Torsional levels of isopropyl isocyanate

Let φ be the H–C–N–C dihedral angle of isopropyl isocyanate (SMILES CC(C)N=C=O). In cm⁻¹, on 2π-periodic functions,

H = −(d/dφ)F(d/dφ) + V, F = 2.8 − 0.06 cos φ − 0.49 cos 2φ,
V = 78 + 43 cos φ − 13 cos 2φ + 22 cos 3φ − cos 4φ − cos 5φ.

V was fitted to MP2/def2-TZVP energies along a relaxed scan (rms error under 0.5 cm⁻¹ before rounding), and F to the inverse reduced moment of inertia; the rounded numbers define H. Let E₀ < E₁ < … be the levels whose states are even in φ. Bound the ground level E₀ and the spacings above it, and find what they prove about the shape of isopropyl isocyanate. All claims are about this model, not about experiment.

Bounds, including derived ones, the tabulated min U and any figure marked "at least", are rounded outwards (lower ones down, upper ones up). Percentages come from the printed numbers.

Between 0° and 180°, V peaks at 0° (128.0) and 104° (94.2). The well at 68° has V = 82.385 and V″ = 150.656, so its harmonic quantum is √(2·3.13326·150.656) = 30.726 and its harmonic ground level 97.748. The well at 180° has V = 0.000 and V″ = 284.000, so its harmonic quantum is √(2·2.37000·284.000) = 36.690 and its harmonic ground level 18.345.

For any S(φ), Barta's inequality with exp S gives E₀ ≥ min U, where U = V − (FS′)′ − FS′². A cosine series S makes U a polynomial in cos φ, whose minimum is checked by Sturm's theorem.

S = −4.68 cos φ gives U ≈ 44.65 + 29.08 cos φ + 23.31 cos 2φ + 25.11 cos 3φ − 3.68 cos 4φ − 1.00 cos 5φ, with the minima 11.27 at 77° and 11.09 at 180°.

S = −2.681 cos φ + 1.2232 cos 2φ gives a U with the minima 17.9494 at 153° and 17.9499 at 180°.

S = −5.021 cos φ + 0.28229 cos 2φ − 0.159876 cos 3φ gives a U with the minima 17.9863 at 86°, 17.9860 at 154° and 17.9860 at 180°.

cosines in S | best min U found | distance to the upper bound 18.001372, relative to the zero-point energy 18.0 | time
1 | 11.0 | 39% | 80 ms
2 | 17.949 | 0.29% | 100 ms
3 | 17.986 | 0.085% | 200 ms
4 | 18.0000 | 0.0076% | 300 ms
6 | 18.001308 | 0.00036% | 600 ms

Excited levels need another argument. Keep cos mφ for m ≤ M. Within the omitted waves H ≥ 2.25m², and only the first 5 of them couple back, so a finite matrix bounds every level from below. That floor passes E₂ only from m ≈ √(95.32/2.25) = 6.5. The upper ends are Ritz values, and the results after this table use M = 18. Rows that would repeat the one above are left out.

M | E₀ | E₂ | time
4 | [14.8, 19.8] | [75, 99] | 6 ms
6 | [17.84, 18.16] | [93.3, 95.9] | 8 ms
8 | [17.995, 18.010] | [95.23, 95.39] | 9 ms
10 | [18.00122, 18.00167] | [95.3181, 95.3249] | 10 ms
12 | [18.001368, 18.001380] | [95.32088, 95.32112] | 10 ms
14 | [18.001371, 18.001373] | [95.320965, 95.320972] | 10 ms
16 | [18.001371, 18.001372] | [95.320967, 95.320968] | 20 ms

In this table Barta's bound with 4 cosines is passed at M = 10. The lowest harmonic level, 18.345, is too high by at least 0.34.

With E₁ in [78.9572, 78.9573], the spacing E₁ − E₀ is 60.955 to 60.956. The same truncation works in the other sector, where the bounds are subtracted before rounding. Among sin mφ, the lowest level is 33.139 to 33.140 above E₀. E₀ is about 76.2 below the lowest peak, at 104°.

Which levels belong to the well at 68°? A Ritz vector's residual, over the certified distance to the neighbouring levels, bounds the error in any probability (Davis–Kahan), here by 0.0002. The weights from 0° to 104°, with its symmetric images, are:

level | energy | weight
E₀ | [18.001371, 18.001372] | ≤ 0.001
E₁ | [78.9572, 78.9573] | [0.053, 0.054]
E₂ | [95.320967, 95.320968] | [0.886, 0.887]

So E₂ is the first of these levels to lie mostly in that range. But it is above the well's rim, 94.2, so it is not a separate conformer.

Gaps and ratios use the printed bounds unless stated. Intermediate decimals and uncertified values are each rounded from full precision.